Cutting [5]dendralene into fragments: lower bounds in the Hubbard model

The molecule is C₁₀H₁₂, with the SMILES C=CC(=C)C(=C)C(=C)C=C. Its 10 carbons, numbered in that order, have one π orbital each, and the nine bonds are 1–2–3–4, 5–6, 7–8, 9–10, 3–5, 5–7 and 7–9. The Hamiltonian is H = −t Σ hᵢⱼ + U Σ nᵢ↑nᵢ↓, where hᵢⱼ = Σσ (c†ᵢσ cⱼσ + h.c.) hops along a bond. Here t = 1 and U = 3, so energies are in units of t.

We bound E₀, the lowest energy of this finite lattice model with 10 π electrons, using interacting pieces of at most six atoms.

Bounds are rounded outwards (lower ones down, upper ones up), unless marked “about”. Gaps and percentages come from the printed numbers.

From above, the best determinant found, which breaks spin symmetry with |n↑ − n↓| up to 0.81, gives −5.248 and a Lanczos vector of spin 0 over 63,504 determinants gives E₀ ≤ −6.349, with a hopping energy of −9.94. For a lower bound, put xᵢ = nᵢ − 1 and qᵢ = xᵢ²/2. Since Σxᵢ = 0, the on-site terms equal 3Σqᵢ. If H is cut into pieces, E₀ is at least the sum of their lowest eigenvalues, each taken over all electron numbers N and spins S (Anderson's bound).

Start with the stars (an atom and its neighbours). A piece that lies inside a larger one is dropped. Each term is shared equally among those of the five pieces that contain it. Like pieces share a row.

piece | how many | N, S | energy ≥
−h₁₂ − (1/2)h₂₃ + 3q₁ + (3/2)q₂ + q₃ | 2 | 3, 1/2 | −1.33773
−(1/2)(h₂₃ + h₃₅) − h₃₄ + (3/2)q₂ + q₃ + q₅ + 3q₄ | 2 | 4, 1 | −1.57893
−(1/2)(h₃₅ + h₅₇) − h₅₆ + q₃ + q₅ + q₇ + 3q₆ | 1 | 4, 1 | −1.60346

So E₀ ≥ −2×1.33773 − 2×1.57893 − 1.60346 = −7.43678. The pieces' ground states disagree: ⟨h₂₃⟩ is 0.70 in {2, 3, 4, 5} but 0.75 in {1, 2, 3} (the symmetry-averaged trial state has 0.72), and ⟨q₃⟩ is 0.049 in {1, 2, 3} but 0.174 in {2, 3, 4, 5} (the trial state has 0.146). Moving a little of a term to the piece where it contributes the higher energy raises the sum.

The next table tunes the shares, then adds a free-electron piece that spans the whole graph (its minimum is −Σ|one-electron levels|), and then lets overlapping pieces trade terms Sᵢ·Sⱼ, xᵢxⱼ and longer hops that cancel in the sum.

pieces | how many | atoms in each | equal | tuned | free piece | trades | gap/hopping energy | seconds
bonds | 9 | 2 | −12.112 | −12.001 | −9.160 | −9.160 | 28% | 0.2
stars | 5 | 3–4 | −7.437 | −6.565 | −6.565 | −6.564 | 2.2% | 0.4
connected triples | 11 | 3 | −8.514 | −7.551 | −7.427 | −7.421 | 11% | 0.5
connected sets of four | 15 | 4 | −8.505 | −6.565 | −6.565 | −6.528 | 1.8% | 1.7
bonds with all their neighbours | 4 | 5–6 | −7.205 | −6.434 | −6.434 | −6.407 | 0.58% | 3.2

For the bonds with all their neighbours, the three steps remove 90%, 0% and 3% of the equal shares' gap. Without the free piece, the tuned bonds do worse than simply dropping U, which gives about −11.76.

Here is a whole certificate on the bonds with all their neighbours, with the shares from the column “trades” rounded. Copies are images under the symmetry (1↔10, 2↔9, 3↔7, 4↔8). A piece's slack is its mean in the symmetry-averaged trial state less its bound.

piece | copies | N, S | energy ≥ | slack
−h₁₂ − 0.7h₂₃ − 0.41h₃₄ − 0.24h₃₅ + 3q₁ + 2.96q₂ + 1.85q₃ + 1.66q₄ + 0.04q₅ + 0.09x₂x₃ + 0.15x₂x₄ + 0.22x₃x₄ − 0.1x₃x₅ − 0.13x₄x₅ − 0.23S₂·S₃ − 0.18S₂·S₄ − 0.14S₂·S₅ − 0.32S₃·S₄ − 0.13S₃·S₅ + 0.14S₄·S₅ | 2 | 5, 1/2 | −1.473 | 0.011
−0.29h₂₃ − 0.01(h₂₇ + h₄₇) − 0.58h₃₄ − 0.5(h₃₅ + h₅₆) − 0.26h₅₇ + 0.04q₂ + 1.16q₃ + 1.34q₄ + 1.46q₅ + 1.5q₆ − 0.01q₇ − 0.09x₂x₃ − 0.15x₂x₄ − 0.22x₃x₄ + 0.17x₃x₅ + 0.12x₃x₆ + 0.13x₄x₅ − 0.07x₅x₇ − 0.12x₆x₇ + 0.23S₂·S₃ + 0.18S₂·S₄ + 0.14S₂·S₅ + 0.32S₃·S₄ + 0.08S₃·S₅ − 0.06S₃·S₆ − 0.14S₄·S₅ + 0.05S₅·S₇ + 0.06S₆·S₇ | 2 | 6, 0 | −1.709 | 0.019
−0.01(h₂₃ + h₃₄ + h₇₈ + h₇₉) + 0.01(h₂₇ + h₃₈ + h₃₉ + h₄₇) | 1 | free | −0.057 | 0.012

So E₀ ≥ −2×1.473 − 2×1.709 − 0.057 = −6.421. The slacks of all copies add up to 0.072, which is this certificate's gap, and 53% of that lies in the piece on {2, 3, 4, 5, 6, 7} and its image. The best entry in the table of all the cuts gives −6.407 ≤ E₀ ≤ −6.349.